Raising a lower bound with many small moment matrices: one Si=N bond and one lone pair of the molecule C[SiH]=N with its C–Si–N–H8 dihedral at 150°

The molecule CH₅NSi (SMILES C[SiH]=N), turned about its Si–N bond so that the dihedral C–Si–N–H8 is 150° (from 180°). Bond lengths in Å: Si–N 1.61. We keep 6 electrons in 5 localized RHF/cc-pVDZ orbitals, and freeze the other 26. Filled in the mean field: 1 = σ(Si–N), 2 = sp(N), 3 = π(Si–N). Empty: 4 = π*(Si–N), 5 = σ*(Si–N).

Let a_p and b_p remove an up and a down electron from orbital p, and E_pq = a_p†a_q + b_p†b_q. Then H = Σ h_pq E_pq + ½ Σ (pq|rs) (E_pq E_rs − δ_qr E_ps) is defined by these rounded integrals, with h_pq = h_qp and (pq|rs) = (qp|rs) = (rs|pq). Any others are set to zero. That can drop small repulsion integrals, apart from their mean field, which we add to h. With that and the rounding, this H is only a model of the active space. Energies are in millihartree.
h11 = −3457, h22 = −3084, h33 = −2749, h44 = −1979, h55 = −2084, h12 = −272, h13 = −7, h14 = 11, h15 = 519, h23 = 7, h24 = −54, h25 = 57, h34 = 548, h35 = −2, h45 = −16
(11|11) = 715, (11|22) = 506, (11|33) = 515, (11|44) = 402, (11|55) = 535, (22|22) = 684, (22|33) = 488, (22|44) = 360, (22|55) = 425, (33|33) = 489, (33|44) = 374, (33|55) = 422, (44|44) = 370, (44|55) = 371, (55|55) = 456
(12|12) = 38, (13|13) = 66, (14|14) = 18, (15|15) = 115, (23|23) = 42, (24|24) = 24, (25|25) = 23, (34|34) = 98, (35|35) = 25, (45|45) = 28
(11|12) = 20, (11|13) = 2, (11|14) = −5, (11|15) = −120, (11|23) = 7, (11|24) = 6, (11|25) = −30, (11|34) = −94, (11|35) = 4, (11|45) = 5, (22|12) = 49, (22|13) = 4, (22|15) = −120, (22|24) = 22, (22|34) = −146, (22|35) = −5, (22|45) = 6, (33|12) = 22, (33|14) = 3, (33|15) = −86, (33|23) = −2, (33|24) = 12, (33|25) = −10, (33|34) = −108, (33|35) = 5, (33|45) = 7, (44|12) = 9, (44|13) = 3, (44|15) = −24, (44|23) = −3, (44|24) = 3, (44|25) = −14, (44|34) = −22, (44|35) = 3, (55|12) = 16, (55|13) = 3, (55|14) = −4, (55|15) = −72, (55|23) = 4, (55|24) = 4, (55|25) = −22, (55|34) = −53, (55|35) = 2, (55|45) = 2
(12|13) = 3, (12|14) = −2, (12|15) = −18, (12|23) = 2, (12|24) = 3, (12|25) = −12, (12|34) = −15, (12|45) = −4, (13|14) = −11, (13|15) = 3, (13|23) = 25, (13|24) = −21, (13|34) = 9, (13|35) = −3, (13|45) = 34, (14|23) = −12, (14|24) = 6, (14|35) = 18, (15|24) = −9, (15|34) = 79, (15|35) = 2, (15|45) = −5, (23|24) = −28, (23|25) = −3, (23|34) = 6, (23|35) = −5, (23|45) = 9, (24|25) = 2, (24|34) = −14, (24|35) = 2, (24|45) = −10, (25|34) = −5, (34|35) = 4, (34|45) = −2, (35|45) = 4

E₀ is the lowest energy of this finite-basis H for 6 electrons with total spin 0. ⟨H⟩ is linear in the moments γ_pq = ⟨E_pq⟩ and Γ(pq|rs) = ⟨E_pq E_rs⟩ − δ_qr γ_ps, the spin-free one- and two-electron reduced density matrices (RDMs). As H is real, we can take the state to be real, with γ_pq = γ_qp and Γ(pq|rs) = Γ(rs|pq) = Γ(qp|sr). Minimizing ⟨H⟩ over all values of the moments that meet a chosen set of necessary conditions is a semidefinite program, and gives a lower bound (the variational 2-RDM method, or bootstrap).

Our operators are the excitations E_pq, the triplet excitations M_pq = √6 b_p†a_q, the singlet pairs S_pq = b_q a_p + b_p a_q, the triplet pairs T_pq = √6 a_q a_p, the hole pairs S† and T†, and c_p = √2 a_p and c†. The square roots only clear fractions. Averaging a state over all directions of its spin leaves γ and Γ unchanged, so we always do so, for trial states too. Then γ and Γ determine the averages of our operators' products. Normal ordering gives
⟨E_pq†E_rs⟩ = δ_pr γ_qs + Γ(qp|rs)
⟨T_pq†T_rs⟩ = Γ(pr|qs) − Γ(ps|qr)
For holes, add 2δ_pq w_rs + 2δ_rs w_pq − δ_ps w_rq − δ_rq w_ps to each Γ(pq|rs), where w = δ − γ.

The N-representability conditions that we impose are:
- Sum rules, two for the number of electrons and one for the total spin: Σ γ_pp = 6, Σ_r Γ(pq|rr) = 5γ_pq and Σ_r Γ(pr|rq) = −γ_pq.
- Box bounds: 0 ≤ γ_pp ≤ 2, 0 ≤ Γ(pp|qq) ≤ 4, and any other γ is within ±1 and Γ within ±2.
- ⟨A†A⟩ ≥ 0 for each single operator A above.
- The square O†O has ⟨O†O⟩ ≥ 0 for every real combination O of the operators in a chosen basis, so that their moment matrix ⟨A†B⟩ is positive semidefinite. It has a block for each type of operator, and the constant 1 counts as type E. Complete blocks give the P (S, T), Q (S†, T†) and G (E, M) conditions.

This H is small enough to diagonalize, so we do that first. To make a trial state, we take the main kets of the exact lowest state, and optimize and round their amplitudes. This trial state, which we don't normalize, gives an upper bound. In its kets, pq creates the singlet pair a_p†b_q† + a_q†b_p†, and pp creates a_p†b_p†.
ψ = 500|11 22 33⟩ − 79|11 22 44⟩ − 28|22 33 55⟩ + 27|11 22 34⟩ − 17|15 22 34⟩ + 11|13 22 45⟩ − 10|11 22 55⟩ − 10|11 33 44⟩ − 7|11 33 55⟩ − 6|11 23 44⟩ + 6|11 25 34⟩ + 6|15 22 44⟩ + 6|22 44 55⟩ − 4|22 33 44⟩ − 3|11 22 35⟩ − 3|12 33 55⟩ − 2|11 25 44⟩ + 2|13 22 44⟩ − 2|15 22 33⟩ + 2|15 24 33⟩ + |15 33 44⟩
Its energy is U ≈ −10985.957, and its correlation energy, counted from its first ket, is 38. The orbitals hold 1.98, 2.00, 1.93, 0.07 and 0.02 electrons. By the gap we mean U minus the lower bound, and by a gain or loss a rise or fall of the lower bound. We also solve with complete blocks beforehand, and use that bound and E₀ to judge our progress and decide when to stop.

We start with these operators in the basis:
Complete blocks: M, S†, T
The bound is then −11050.5.

Small matrices are cheaper than large ones, so instead of enlarging that basis we now choose small sets of operators of one type, and require each set's own moment matrix to be positive semidefinite. Sets may overlap. A step can start a new set, extend one, or merge two, and its cost is the number of new entries below the diagonal. At each step we look for moves that would rule out the current minimizer, and shortlist them by cheap estimates that use ψ. We try each candidate by solving again, and keep the one that gains most for its cost. Those that we show or work through are picked afterwards: the best of each sort of move, and a random sample of the others. Choices are made before rounding, and ties or very near ties are broken arbitrarily. Gains, losses and computed bounds follow from the rounded gaps, so a very small gain or loss shows as zero. Moments, matrix entries, weights and other diagnostics are each rounded from unrounded values, so they can disagree in the last digits, or show as zero when small. Numbers are computed in floating point unless they are called proved. Proved bounds are rounded outwards, and the windows between them come from the printed numbers, as do percentages. By the minimizer we mean the optimal moments, taken near their analytic centre if they aren't unique.

The dual solution is a certificate: it writes ⟨H⟩ as the bound plus nonnegative terms, such as weighted squares. A term's slack is its value in ψ, so the slacks add up to the gap and show where the bound, or ψ, falls short. In a tight certificate, an operator's square can therefore have a large weight only if the operator nearly annihilates ψ. A certificate's split into squares isn't unique, so squares that we quote in different places can come from different splits.

Step 1. The gap is 64.5. We try 20 candidates, and show 7.
Slack in each block or other part of the certificate, leaving out any that rounds to zero: M 42, S† 11, T 12.
candidate | a violated O | ⟨O†O⟩ | in ψ | cost | gain
start {E15, E43} | E15 + 0.4 E43 | −0.22 | 0.20 | 1 | 30.6
start {E25, E43} | E25 − 0.1 E43 | −0.011 | 0.012 | 1 | 0.4
start {E34, E51} | E34 + 0.4 E51 | −0.18 | 0.26 | 1 | 5.8
start {T13†, T14†} | T14† − 0.1 T13† | −0.0022 | 0.036 | 1 | 0.0
start {T13†, T14†, T45†} | T13† + 0.9 T14† − 0.22 T45† | −0.0082 | 0.25 | 3 | 0.2
start {T14†, T34†} | T14† + 0.7 T34† | −0.0016 | 0.039 | 1 | 0.0
start {T14†, T45†} | T14† − 0.02 T45† | −0.0025 | 0.040 | 1 | 0.1
We start {E15, E43}.

Step 2. The gap is 33.9. We try 18 candidates, and show 7.
Terms with most slack, taking at most one from each block: the square of E15 + 0.18 E43 with weight 320 has 7; the square of M45 − 0.54 M31 + 0.26 M21 − 0.24 M35 + … with weight 47 has 7.
The off-diagonal moments that lower the minimizer's energy most, relative to ψ, are Γ(15|34) = −0.33 (−0.17 in ψ; coefficient 158 in ⟨H⟩, counting every term with this moment), Γ(22|34) = 0.25 (0.17 in ψ; coefficient −292 in ⟨H⟩) and Γ(15|15) = −0.29 (−0.11 in ψ; coefficient 115 in ⟨H⟩).
candidate | a violated O | ⟨O†O⟩ | in ψ | cost | gain
add E12 to {E15, E43} | E15 + 0.3 E12 + 0.18 E43 | −0.0051 | 0.025 | 2 | 0.4
add E25 to {E15, E43} | E15 − 0.8 E25 + 0.25 E43 | −0.019 | 0.050 | 2 | 0.2
add E34 to {E15, E43} | E15 + 0.9 E34 + 0.4 E43 | −0.28 | 0.11 | 2 | 9.1
add E44 to {E15, E43} | E15 + 0.2 E43 + 0.2 E44 | −0.013 | 0.035 | 2 | 1.9
start {E15, E34, E51} | E15 + 0.8 E34 + 0.3 E51 | −0.15 | 0.16 | 3 | 3.3
start {T12†, T25†} | T25† + 0.8 T12† | −0.027 | 0.0029 | 1 | 0.2
start {T15†, T25†} | T15† + 0.7 T25† | −0.014 | 0.0044 | 1 | 0.3
We add E34 to {E15, E43}.

Step 3. The gap is 24.81. We try 21 candidates, and show 6.
The minimizer has Γ(13|45) = −0.046 (−0.032 in ψ; coefficient 68 in ⟨H⟩), Γ(45|54) = −0.036 (0.00 in ψ; coefficient 28 in ⟨H⟩), γ33 = 1.923 (1.935 in ψ), γ44 = 0.095 and Γ(13|31) = −1.901. For O = E13 + 0.7 E54,
⟨O†O⟩ = [γ33 + Γ(13|31)] + 0.49[γ44 + Γ(45|54)] + 1.4Γ(13|45) = 0.0220 + 0.0289 − 0.0644 = −0.0135, against 0.0064 in ψ.
candidate | a violated O | ⟨O†O⟩ | in ψ | cost | gain
add the constant to {E15, E34, E43} | E15 + 0.6 E34 + 0.3 E43 − 0.14 | −0.013 | 0.060 | 3 | 1.09
add E22 to {E15, E34, E43} | E15 + 0.7 E34 + 0.3 E43 − 0.1 E22 | −0.023 | 0.070 | 3 | 1.48
add E51 to {E15, E34, E43} | E15 + 0.8 E34 + 0.3 E43 + 0.2 E51 | −0.10 | 0.041 | 3 | 10.75
start {E13, E54} | E13 + 0.7 E54 | −0.014 | 0.0064 | 1 | 0.22
start {E24, E31, E45} | E45 + 0.7 E31 − 0.3 E24 | −0.034 | 0.0080 | 3 | 0.90
start {T15†, T25†} | T15† + 0.6 T25† | −0.021 | 0.0041 | 1 | 0.74
We add E51 to {E15, E34, E43}.

Step 4. The gap is 14.06. We try 20 candidates, and show 8.
The minimizer has γ33 = 1.912 (1.935 in ψ), Γ(13|45) = −0.052 (−0.032 in ψ; coefficient 68 in ⟨H⟩), Γ(45|54) = −0.026 (0.002 in ψ; coefficient 28 in ⟨H⟩), γ44 = 0.103, Γ(13|31) = −1.889, Γ(13|32) = −0.012, Γ(23|32) = −1.89 and Γ(23|45) = −0.005. For O = E13 + 0.6 E54 + 0.4 E23,
⟨O†O⟩ = [γ33 + Γ(13|31)] + 0.36[γ44 + Γ(45|54)] + 0.16[γ33 + Γ(23|32)] + 1.2Γ(13|45) + 0.8Γ(13|32) + 0.48Γ(23|45) = 0.023 + 0.028 + 0.004 − 0.062 − 0.010 − 0.002 = −0.019, against 0.0045 in ψ.
candidate | a violated O | ⟨O†O⟩ | in ψ | cost | gain
add E42 to {E15, E34, E43, E51} | E15 − 0.1 E42 + 0.1 E43 + 0.1 E51 | −0.024 | 0.023 | 4 | 2.01
add E44 to {E15, E34, E43, E51} | E15 + 0.3 E44 + 0.1 E43 + 0.1 E51 | −0.019 | 0.010 | 4 | 3.17
start {E13, E23, E54} | E13 + 0.6 E54 + 0.4 E23 | −0.019 | 0.0045 | 3 | 0.65
start {E31, E45} | E45 + 0.5 E31 | −0.024 | 0.0043 | 1 | 1.16
start {T12†, T25†} | T25† + 0.8 T12† | −0.022 | 0.0029 | 1 | 0.16
start {T15†, T25†} | T15† + 0.7 T25† | −0.025 | 0.0044 | 1 | 0.69
start {T23†, T24†} | T23† − T24† | −0.029 | 0.0025 | 1 | 0.20
start {T23†, T45†} | T23† + 0.06 T45† | −0.015 | 0.014 | 1 | 0.27
We start {E31, E45}.

Step 5. The gap is 12.90. We try 20 candidates, and show 8.
Terms with most slack: the square of E15 + 0.35 E34 + 0.18 E43 + 0.11 E51 with weight 276 has 2.3; the square of M45 − 0.85 M33 + 0.62 M55 + 0.61 M15 + … with weight 17 has 2.0.
The minimizer has Γ(15|24) = 0.18 (0.02 in ψ; coefficient −18 in ⟨H⟩) and Γ(15|34) = −0.22 (−0.17 in ψ; coefficient 158 in ⟨H⟩). For A = E15, B = E43 and C = E42,
⟨A†A⟩ = γ55 + Γ(15|51) = 0.0405
⟨A†B⟩ = Γ(15|34) = −0.2244, ⟨B†B⟩ = γ33 + Γ(34|43) = 1.92
⟨A†C⟩ = Γ(15|24) = 0.176, ⟨B†C⟩ = γ23 + Γ(24|43) = −0.003, ⟨C†C⟩ = γ22 + Γ(24|42) = 1.90
So O = A + 0.12B − 0.1C has ⟨O†O⟩ = −0.0018, against 0.026 in ψ.
candidate | a violated O | ⟨O†O⟩ | in ψ | cost | gain
add E42 to {E15, E34, E43, E51} | E15 − 0.1 E42 + 0.1 E43 + 0.1 E51 | −0.012 | 0.023 | 4 | 1.42
add E44 to {E15, E34, E43, E51} | E15 + 0.3 E44 + 0.1 E43 + 0.1 E51 | −0.016 | 0.010 | 4 | 3.08
add E35 to {E31, E45} | E35 − 0.7 E45 | −0.010 | 0.0090 | 2 | 0.46
start {T12†, T15†} | T15† − 0.7 T12† | −0.035 | 0.0033 | 1 | 0.46
start {T12†, T15†, T34†} | T15† − 0.8 T12† + 0.7 T34† | −0.081 | 0.0008 | 3 | 0.98
start {T12†, T34†} | T34† − 0.7 T12† | −0.014 | 0.0051 | 1 | 0.02
start {T15†, T25†} | T15† + 0.7 T25† | −0.018 | 0.0044 | 1 | 0.32
start {T15†, T34†} | T15† + 0.8 T34† | −0.017 | 0.0010 | 1 | 0.25
We add E44 to {E15, E34, E43, E51}.

Step 6. The gap is 9.82. We try 19 candidates, and show 7.
The minimizer has Γ(25|34) = 0.178 (0.05 in ψ; coefficient −10 in ⟨H⟩), γ33 = 1.93, γ44 = 0.080, γ55 = 0.030, Γ(25|43) = 0.001, Γ(25|52) = −0.019, Γ(34|34) = −0.31 and Γ(34|43) = 0.007. For O = E25 − 0.5 E34 − 0.2 E43,
⟨O†O⟩ = [γ55 + Γ(25|52)] + 0.25[γ44 + Γ(34|43)] + 0.04[γ33 + Γ(34|43)] − Γ(25|43) − 0.4Γ(25|34) + 0.2Γ(34|34) = 0.011 + 0.022 + 0.077 − 0.001 − 0.071 − 0.062 = −0.024, against 0.029 in ψ.
candidate | a violated O | ⟨O†O⟩ | in ψ | cost | gain
add E22 to {E15, E34, E43, E44, E51} | E34 + 0.7 E15 + 0.3 E43 + 0.16 E51 − 0.1 E22 | −0.034 | 0.037 | 5 | 1.96
add E24 to {E15, E34, E43, E44, E51} | E24 − 0.8 E15 − 0.1 E43 − 0.1 E51 | −0.026 | 0.0084 | 5 | 1.01
add E25 to {E15, E34, E43, E44, E51} | E25 − 0.5 E34 − 0.2 E43 | −0.024 | 0.029 | 5 | 0.77
start {E25, E43} | E25 − 0.1 E43 | −0.0058 | 0.012 | 1 | 0.06
start {T14†, T23†} | T23† + 0.5 T14† | −0.014 | 0.0090 | 1 | 0.08
start {T23†, T24†} | T23† − 0.9 T24† | −0.026 | 0.0022 | 1 | 0.17
start {T23†, T45†} | T23† + 0.05 T45† | −0.015 | 0.0086 | 1 | 0.32
We add E22 to {E15, E34, E43, E44, E51}.

Step 7. The gap is 7.86. We try 19 candidates, and show 6.
Slack by part: single operators 0.4, E 1.3, M 3.9, S† 1.1, T 1.2.
candidate | a violated O | ⟨O†O⟩ | in ψ | cost | gain
add E41 to {E31, E45} | E45 + 0.6 E31 + 0.04 E41 | −0.0031 | 0.0030 | 2 | 0.23
add E24 to {E15, E22, E34, E43, E44, E51} | E24 − 0.8 E15 − 0.1 E43 − 0.1 E51 | −0.027 | 0.0084 | 6 | 1.03
add E25 to {E15, E22, E34, E43, E44, E51} | E25 − 0.5 E34 − 0.2 E43 | −0.018 | 0.029 | 6 | 0.69
add E42 to {E15, E22, E34, E43, E44, E51} | E15 − 0.1 E42 + 0.1 E43 + 0.07 E51 | −0.010 | 0.019 | 6 | 1.37
start {E13, E23, E54} | E13 + 0.6 E23 + 0.5 E54 | −0.0067 | 0.0034 | 3 | 0.16
start {T15†, T25†} | T15† + 0.8 T25† | −0.013 | 0.0049 | 1 | 0.28
We start {T15†, T25†}.

Step 8. The gap is 7.58. We try 18 candidates, and show 7.
Terms with most slack: the square of M25 − 0.85 M45 + 0.81 M13 − 0.67 M24 + … with weight 19 has 1.1; the square of T45 + 0.41 T35 + 0.1 T14 − 0.09 T25 + … with weight 44 has 0.8; the square of E15 + 0.56 E34 + 0.2 E44 + 0.18 E43 + … with weight 245 has 0.8.
candidate | a violated O | ⟨O†O⟩ | in ψ | cost | gain
add E41 to {E31, E45} | E45 + 0.6 E31 + 0.04 E41 | −0.0029 | 0.0030 | 2 | 0.20
add E42 to {E15, E22, E34, E43, E44, E51} | E15 − 0.1 E42 + 0.1 E43 + 0.07 E51 | −0.011 | 0.019 | 6 | 1.36
start {E24, E51} | E24 − 0.1 E51 | −0.0052 | 0.018 | 1 | 0.05
start {E25, E34, E43} | E25 − 0.5 E34 − 0.2 E43 | −0.018 | 0.029 | 3 | 0.17
start {E35, E53} | E35 + 0.05 E53 | −0.0040 | 0.0030 | 1 | 0.21
start {S33, S44, S55} | S44 + 0.8 S55 + 0.2 S33 | −0.028 | 0.020 | 3 | 0.11
start {T12†, T34†} | T34† − 0.9 T12† | −0.058 | 0.0051 | 1 | 0.09
We add E42 to {E15, E22, E34, E43, E44, E51}.

Step 9. The gap is 6.22. We try 18 candidates, and show 6.
The minimizer has Γ(25|34) = 0.176 (0.05 in ψ; coefficient −10 in ⟨H⟩), γ33 = 1.93, γ55 = 0.023, Γ(25|52) = −0.020 and Γ(34|43) = 0.01. For O = E25 − 0.1 E43,
⟨O†O⟩ = [γ55 + Γ(25|52)] + 0.01[γ33 + Γ(34|43)] − 0.2Γ(25|34) = 0.0030 + 0.0194 − 0.0352 = −0.0128, against 0.012 in ψ.
candidate | a violated O | ⟨O†O⟩ | in ψ | cost | gain
add E24 to {E31, E45} | E24 − 0.8 E45 − 0.7 E31 | −0.027 | 0.011 | 2 | 0.15
add E41 to {E31, E45} | E45 + 0.6 E31 + 0.04 E41 | −0.0029 | 0.0030 | 2 | 0.19
add E52 to {E15, E22, E34, E42, E43, E44, E51} | E34 + 0.2 E43 + 0.1 E51 − 0.1 E52 − 0.06 E22 | −0.010 | 0.022 | 7 | 1.19
start {E24, E35, E53} | E35 + 0.8 E24 + 0.1 E53 | −0.015 | 0.012 | 3 | 0.36
start {E25, E43} | E25 − 0.1 E43 | −0.013 | 0.012 | 1 | 0.49
start {E32, E35} | E35 − 0.1 E32 | −0.0014 | 0.0022 | 1 | 0.06
We start {E25, E43}.

Step 10. The gap is 5.73. We try 19 candidates, and show 7.
The minimizer has Γ(13|45) = −0.043 (−0.032 in ψ; coefficient 68 in ⟨H⟩). For A = E45, B = E31 and C = E41,
⟨A†A⟩ = γ55 + Γ(45|54) = 0.0247
⟨A†B⟩ = Γ(13|45) = −0.0428, ⟨B†B⟩ = γ11 + Γ(13|31) = 0.074
⟨A†C⟩ = γ15 + Γ(14|45) = −0.017, ⟨B†C⟩ = Γ(13|41) = −0.095, ⟨C†C⟩ = γ11 + Γ(14|41) = 1.91
So O = A + 0.6B + 0.04C has ⟨O†O⟩ = −0.0029, against 0.0030 in ψ.
candidate | a violated O | ⟨O†O⟩ | in ψ | cost | gain
merge {E15, E22, E34, E42, E43, E44, E51} and {E25, E43} | E25 − 0.7 E34 − 0.2 E43 − 0.1 E51 | −0.023 | 0.022 | 6 | 0.43
add E35 to {E31, E45} | E35 − 0.4 E45 | −0.0055 | 0.0037 | 2 | 0.37
add E41 to {E31, E45} | E45 + 0.6 E31 + 0.04 E41 | −0.0029 | 0.0030 | 2 | 0.15
add E25 to {E15, E22, E34, E42, E43, E44, E51} | E25 − 0.7 E34 − 0.2 E43 − 0.1 E51 | −0.023 | 0.022 | 7 | 0.43
start {E35, E45} | E35 − 0.4 E45 | −0.0055 | 0.0037 | 1 | 0.34
start {S33, S44, S55} | S44 + 0.9 S55 + 0.2 S33 | −0.041 | 0.022 | 3 | 0.16
start {T12†, T34†} | T34† − 0.9 T12† | −0.065 | 0.0051 | 1 | 0.10
We start {E35, E45}.

Step 11. The gap is 5.39. We try 20 candidates, and show 7.
Terms with most slack: the square of M13 − 0.72 M45 + 0.29 M54 + 0.28 M23 + … with weight 27 has 0.9; the square of E15 + 0.62 E34 + 0.2 E44 + 0.19 E43 + … with weight 233 has 0.7; the square of S33† + 0.81 S11† + 0.54 S13† + 0.53 S22† + … with weight 41 has 0.43.
candidate | a violated O | ⟨O†O⟩ | in ψ | cost | gain
merge {E15, E22, E34, E42, E43, E44, E51} and {E25, E43} | E25 − 0.7 E34 − 0.2 E43 − 0.1 E51 | −0.019 | 0.022 | 6 | 0.31
add E24 to {E31, E45} | E24 − 0.8 E45 − 0.6 E31 | −0.019 | 0.0078 | 2 | 0.07
add E41 to {E31, E45} | E45 + 0.6 E31 + 0.04 E41 | −0.0030 | 0.0030 | 2 | 0.15
add E25 to {E15, E22, E34, E42, E43, E44, E51} | E25 − 0.7 E34 − 0.2 E43 − 0.1 E51 | −0.019 | 0.022 | 7 | 0.31
add E53 to {E35, E45} | E35 + 0.04 E53 | −0.0024 | 0.0020 | 2 | 0.27
start {E13, E54} | E13 + 0.5 E54 | −0.0031 | 0.0030 | 1 | 0.06
start {T15†, T34†} | T15† + 0.7 T34† | −0.0069 | 0.00087 | 1 | 0.13
We add E53 to {E35, E45}.

Step 12. The gap is 5.12. We try 18 candidates, and show 8.
The minimizer has Γ(13|45) = −0.042 (−0.032 in ψ; coefficient 68 in ⟨H⟩) and Γ(23|45) = −0.003 (0.005 in ψ; coefficient 18 in ⟨H⟩). For A = E13, B = E23 and C = E54,
⟨A†A⟩ = γ33 + Γ(13|31) = 0.020
⟨A†B⟩ = Γ(13|32) = −0.006, ⟨B†B⟩ = γ33 + Γ(23|32) = 0.006
⟨A†C⟩ = Γ(13|45) = −0.042, ⟨B†C⟩ = Γ(23|45) = −0.003, ⟨C†C⟩ = γ44 + Γ(45|54) = 0.075
So O = A + 0.6B + 0.5C has ⟨O†O⟩ = −0.010, against 0.0034 in ψ.
candidate | a violated O | ⟨O†O⟩ | in ψ | cost | gain
merge {E15, E22, E34, E42, E43, E44, E51} and {E25, E43} | E25 − 0.7 E34 − 0.2 E43 − 0.1 E51 | −0.021 | 0.022 | 6 | 0.34
add E41 to {E31, E45} | E45 + 0.6 E31 + 0.04 E41 | −0.0030 | 0.0030 | 2 | 0.16
add E25 to {E15, E22, E34, E42, E43, E44, E51} | E25 − 0.7 E34 − 0.2 E43 − 0.1 E51 | −0.021 | 0.022 | 7 | 0.34
add E52 to {E15, E22, E34, E42, E43, E44, E51} | E34 + 0.17 E43 + 0.1 E51 − 0.06 E22 − 0.06 E52 | −0.0035 | 0.0093 | 7 | 0.72
add E42 to {E35, E45, E53} | E35 + 0.04 E42 + 0.03 E53 | −0.0027 | 0.0028 | 3 | 0.22
start {E13, E23, E54} | E13 + 0.6 E23 + 0.5 E54 | −0.010 | 0.0034 | 3 | 0.32
start {S33, S44, S55} | S44 + 0.8 S55 + 0.2 S33 | −0.028 | 0.020 | 3 | 0.09
start {T23†, T45†} | T23† + 0.04 T45† | −0.0046 | 0.0047 | 1 | 0.03
We start {E13, E23, E54}.

Step 13. The gap is 4.80. We try 19 candidates, and show 7.
The minimizer has γ55 = 0.023 (0.018 in ψ) and γ44 = 0.074 (0.065 in ψ). For A = T15† and B = T34†,
⟨A†A⟩ = 6 − 3γ11 − 3γ55 + Γ(11|55) − Γ(15|51) = 0.0001
⟨A†B⟩ = Γ(13|54) − Γ(14|53) = −0.0042, ⟨B†B⟩ = 6 − 3γ33 − 3γ44 + Γ(33|44) − Γ(34|43) = 0.003
So O = A + 0.7B has ⟨O†O⟩ = −0.0043, against 0.00087 in ψ.
candidate | a violated O | ⟨O†O⟩ | in ψ | cost | gain
merge {E35, E45, E53} and {E13, E23, E54} | E13 + 0.9 E35 + 0.6 E54 + 0.2 E23 | −0.0064 | 0.0031 | 9 | 0.43
add E24 to {E31, E45} | E45 − 0.9 E24 + 0.7 E31 | −0.013 | 0.0092 | 2 | 0.06
add E31 to {E13, E23, E54} | E13 + 0.5 E54 + 0.4 E23 − 0.1 E31 | −0.00075 | 0.0033 | 3 | 0.06
add E45 to {E13, E23, E54} | E13 + 0.5 E54 + 0.4 E45 | −0.0030 | 0.0057 | 3 | 0.09
add E53 to {E13, E23, E54} | E13 + 0.6 E54 − 0.04 E53 | −0.0028 | 0.0017 | 3 | 0.30
start {T12†, T34†} | T34† − 0.9 T12† | −0.047 | 0.0051 | 1 | 0.07
start {T15†, T34†} | T15† + 0.7 T34† | −0.0043 | 0.00087 | 1 | 0.05
We add E53 to {E13, E23, E54}.

Steps 14 to 21, showing only what we keep:
step | gap | choice | cost | gain
14 | 4.50 | add E52 to {E15, E22, E34, E42, E43, E44, E51} | 7 | 0.64
15 | 3.86 | start {T12†, T34†} | 1 | 0.10
16 | 3.76 | start {T15†, T34†} | 1 | 0.08
17 | 3.68 | start {E14, E35} | 1 | 0.09
18 | 3.59 | merge {E35, E45, E53} and {E14, E35} | 2 | 0.12
19 | 3.47 | start {T23†, T24†} | 1 | 0.06
20 | 3.41 | merge {T12†, T34†} and {T15†, T34†} | 1 | 0.07
21 | 3.34 | start {T13†, T23†} | 1 | 0.06

We stop here to keep the program small. We end with 9 sets and 48 entries, for which the bound is −10989.24 and the gap is 3.28:
set | loss if removed
E31, E45 | 0.00
E25, E43 | 0.00
E13, E23, E53, E54 | 0.53
E15, E22, E34, E42, E43, E44, E51, E52 | 60.5
E14, E35, E45, E53 | 0.86
T15†, T25† | 0.08
T23†, T24† | 0.10
T12†, T15†, T34† | 0.50
T13†, T23† | 0.06
Merging all the sets of each type would take 157 entries and leave a gap of 2.499.

Completing every block, which gives all of P, Q and G, would leave a gap of 1.189. Adding the T1 and T2 conditions as well, ⟨O†O + OO†⟩ ≥ 0 for every cubic O, would leave 0.171.

The sum-of-squares certificate for the conditions that we chose, rounded to rational numbers and verified in exact arithmetic, proves E₀ ≥ −10989.24. These are some of its main squares:
weight | operator | slack
358 | E15 + 0.29 E34 + 0.15 E44 + 0.13 E43 + … | 0.46
138 | E13 + 0.5 E54 + 0.28 E23 − 0.03 E53 | 0.17
89 | E34 + 0.16 E43 + 0.15 E44 + 0.09 E51 + … | 0.25
65 | M15 + 0.26 M25 + 0.21 M34 + 0.08 M11 + … | 0.10
65 | M55 + 0.77 M11 + 0.69 M44 + 0.49 M33 + … | 0.21
34 | S33† + 0.35 S12† − 0.31 S24† − 0.22 S34† + … | 0.05
To see why E15 and E43 go together, note that E15|15 22 34⟩ = 2 E43|11 22 33⟩ and E15|13 22 45⟩ = −E43|11 22 33⟩. In ψ, |15 22 34⟩, |13 22 45⟩ and |11 22 33⟩ have amplitudes −17, 11 and 500, so they cancel in E15 + 0.09 E43. Its square averages to 0.0074 in ψ, against 0.023 for E15 alone.
Since E13 puts an electron into the nearly full σ(Si–N), it nearly annihilates ψ, and its square averages to only 0.018 there.
Note that E34|11 22 44⟩ = E43|11 22 33⟩. These kets have amplitudes −79 and 500 in ψ, so they cancel in E34 + 0.16 E43. Its square averages to 0.029 in ψ, against 0.077 for E34 alone.

With the trial state, we have proved −10989.24 ≤ E₀ ≤ −10985.95, a window of 3.29, or 8.7% of ψ's correlation energy. Our earlier diagonalization gave E₀ ≈ −10986.12, so the lower bound is off by 3.12 and the upper by 0.17.